An infinite chain with unequal bonds of PbC, with a cell of 9.3 bohr and model ions

The chain runs along x with period a = 9.3 bohr, and each cell holds Pb at (0, 0, 0) and C at (0.4, 0, 0), given as (x/a, y, z) with y and z in bohr. The atoms are clamped model ions, with Z = 4, r_c = 1.15 for Pb, and Z = 4, r_c = 0.74 for C. They repel as point charges, and attract an electron by −Z[erf(2r/r_c + 2) + erf(2r/r_c − 2)]/2r. Electrons, N = 8 per cell, move in all of three-dimensional space with kinetic energy p²/2 and repulsion 1/r (atomic units). Bound the ground-state energy per cell, e, in the limit of long periodic supercells. Then do the same for a second geometry (zigzag chain), with N = 8. That chain runs along x with period a = 7 bohr, and each cell holds Pb at (0, 1.05, 0) and C at (1/2, −1.05, 0), given as (x/a, y, z) with y and z in bohr.

Bounds are rounded outwards (lower ones down, upper ones up). Gaps, percentages and bounds on energy differences come from the printed numbers.

From below. Replace the repulsion by erf(r/s)/r with s = 1.9, which is smaller and has a positive Fourier transform. Its energy then lies above its tangent at any reference charge (Onsager). Neutralize each ion by Gaussian clouds ∝ exp(−r²/w²), with the charges Pb 2.2 (w = 2.2) + 1.8 (w = 2.8); C 4 (w = 1.5). The electrons become independent, and a cloud of charge q adds q erf(r/√(w² + s²))/r to its ion's potential, which makes it short-ranged:

r | 0.6 | 1 | 2 | 4 | 5
Pb | 0.85 | −0.020 | −0.69 | −0.071 | −0.020
C | −0.15 | −1.6 | −0.49 | −0.019 | −0.0028

The constants per cell are −N/(s√π) = −2.376 for the electrons' self-energy, −5.442 for the clouds', and 0.625 from the leftover repulsions Σqq′ erfc(d/√(w² + w′² + s²))/d between sites at distance d. They come from these pairs, at unrounded d:

pair | d | number per cell | energy
Pb–C | 3.720 | 1 | 0.555
Pb–C | 5.580 | 1 | 0.068
Pb–Pb | 9.300 | 1 | 0.002
others | – | – | 7×10⁻⁶

Neumann walls can only lower the levels, so cut space at a centred tube of cross-section 12 × 12. Outside it the potential exceeds −0.0053, so nothing there lies below the Fermi level, −0.125. Each screened ion's potential is negative from the walls on, so adding its mirror images lowers the potential inside and makes it periodic. Those bands are certified with 4500 cosine and plane waves, where a Schur complement for the others costs 0.0019, and on 15 k-points, where concavity in k costs 0.0020. With both allowances they sum to at least −2.366, and the occupied ones, with all but the farthest waves' part of that complement, are:

band | parity | near k = 0 | sampled range | electrons | energy
1 | even in y, even in z | −0.627 | −0.627 to −0.624 | 2 | −1.251
2 | even in y, even in z | −0.243 | −0.306 to −0.243 | 2 | −0.558
3 | even in y, even in z | −0.178 | −0.178 to −0.025 | 0.8 | −0.128
4 | odd in y, even in z | −0.139 | −0.139 to −0.121 | 1.6 | −0.213
5 | even in y, odd in z | −0.139 | −0.139 to −0.121 | 1.6 | −0.213
The energies total −2.363. Concavity, the farthest waves and rounding take off another 0.003.

From above. Take Bloch orbitals that vanish on the walls (3917 waves, periodic parts frozen around each of 5 k-points). Confining the electric field to the tube can only raise its energy (Thomson), which bounds the electrostatics by an Ewald sum over mirror images, whose cores only repel. The freezing damps exchange at separation r by no more than a factor 1 − (r/25)², and what lies beyond is negative and dropped.

trial state | kinetic | ions and Hartree ≤ | exchange ≤ | e ≤ | time
unpolarized | 2.792 | −8.486 | −1.860 | −7.55 | 3 s

The lower bound depends on the clouds as follows, each with its own s. The sums list the three constants in the order above, and gaps are relative to the trial state's exchange energy.

clouds | s | constants + bands | e ≥ | gap to −7.55, over 1.860 | time
points (w = 0) | 2.6 | −1.736 − 6.944 + 0.192 − 2.113 | −10.61 | 165% | 10 s
Pb 4 (w = 2.4); C 4 (w = 1.5) | 1.9 | −2.376 − 5.491 + 0.588 − 2.281 | −9.56 | 108% | 11 s
Pb 2.2 (w = 2.2) + 1.8 (w = 2.8); C 4 (w = 1.5) | 1.9 | −2.376 − 5.442 + 0.625 − 2.366 | −9.56 | 108% | 10 s

At fixed clouds, s trades two losses, measured here in the best trial state: the dropped repulsion erfc(r/s)/r, mirror images included, and the energy of the density's fluctuations about its mean.

s | dropped repulsion | fluctuations | constants + bands | e ≥
0.85 | 0.179 | 3.60 | −5.310 − 6.469 + 0.383 − 0.513 | −11.91
1.3 | 0.419 | 1.91 | −3.472 − 6.055 + 0.463 − 1.031 | −10.10
1.9 | 0.868 | 1.02 | −2.376 − 5.442 + 0.625 − 2.366 | −9.56
2.4 | 1.32 | 0.674 | −1.881 − 4.948 + 0.806 − 3.796 | −9.82
2.8 | 1.70 | 0.508 | −1.612 − 4.585 + 0.976 − 5.004 | −10.23

The walls can also be moved in. The spreads are the electrons' uncertified rms y and z.

tube | potential outside ≥ | e ≥ (Neumann) | spread | e ≤ (Dirichlet) | spread
7 × 7 | −0.18 | −9.94 | 1.51, 1.51 | −7.04 | 1.24, 1.24
10 × 10 | −0.023 | −9.59 | 1.51, 1.51 | −7.50 | 1.44, 1.44
12 × 12 | −0.0053 | −9.56 | 1.48, 1.48 | −7.55 | 1.50, 1.50

So −9.56 ≤ e ≤ −7.55, a gap of 0.251 per electron. Per cell it is 108% of the trial exchange energy and 27% of the upper bound's size. Narrowing the tube to 7 × 7 costs 0.38 below and 0.51 above. At s = 1.9 the two losses make up 43.2% and 50.7% of the gap, and the band sum's allowances 0.2%, which leaves 5.9% for the rest.

The second chain. With s = 1.8 and the clouds Pb 4 (w = 2.4); C 4 (w = 1.5), the pair terms include 0.668 from 2 Pb–C at 4.082 and 0.023 from 1 Pb–Pb at 7.000. In a tube of 14 × 12, the floor outside is −0.0035 and the bands fill to −0.0662:

band | parity | near k = 0 | sampled range | electrons | energy
1 | even in z | −0.600 | −0.600 to −0.575 | 2 | −1.177
2 | even in z | −0.213 | −0.336 to −0.213 | 2 | −0.555
3 | even in z | −0.168 | −0.173 to −0.122 | 2 | −0.310
4 | odd in z | −0.135 | −0.135 to −0.064 | 1.89 | −0.207
5 | even in z | −0.050 | −0.066 to −0.025 | 0.11 | −0.007
The energies total −2.256. Concavity, the farthest waves and rounding take off another 0.004.

trial state | kinetic | ions and Hartree ≤ | exchange ≤ | e ≤ | time
unpolarized | 2.886 | −8.573 | −1.959 | −7.64 | 5 s

clouds | s | constants + bands | e ≥ | gap to −7.64, over 1.959 | time
points (w = 0) | 2.5 | −1.805 − 7.222 + 0.165 − 1.905 | −10.77 | 160% | 21 s
Pb 4 (w = 2.4); C 4 (w = 1.5) | 1.8 | −2.508 − 5.594 + 0.692 − 2.260 | −9.67 | 104% | 21 s
Pb 2.2 (w = 2.4) + 1.8 (w = 2.5); C 4 (w = 1.5) | 1.8 | −2.508 − 5.560 + 0.719 − 2.320 | −9.67 | 104% | 21 s

s | dropped repulsion | fluctuations | constants + bands | e ≥
0.81 | 0.176 | 3.76 | −5.572 − 6.562 + 0.402 − 0.474 | −12.21
1.3 | 0.458 | 1.84 | −3.472 − 6.112 + 0.515 − 1.051 | −10.12
1.8 | 0.869 | 1.06 | −2.508 − 5.594 + 0.692 − 2.260 | −9.67
2.2 | 1.27 | 0.735 | −2.052 − 5.186 + 0.877 − 3.504 | −9.87
2.7 | 1.82 | 0.498 | −1.672 − 4.710 + 1.158 − 5.184 | −10.41

tube | potential outside ≥ | e ≥ (Neumann) | spread | e ≤ (Dirichlet) | spread
9 × 7 | −0.16 | −9.94 | some at the floor | −7.27 | 1.60, 1.25
12 × 10 | −0.017 | −9.70 | 1.68, 1.53 | −7.61 | 1.74, 1.43
14 × 12 | −0.0035 | −9.67 | 1.65, 1.51 | −7.64 | 1.77, 1.49

So −9.67 ≤ e ≤ −7.64, a gap of 0.254 per electron. Per formula unit, the second energy minus the first lies between −2.12 and 1.92, though the upper bounds alone differ by −0.09.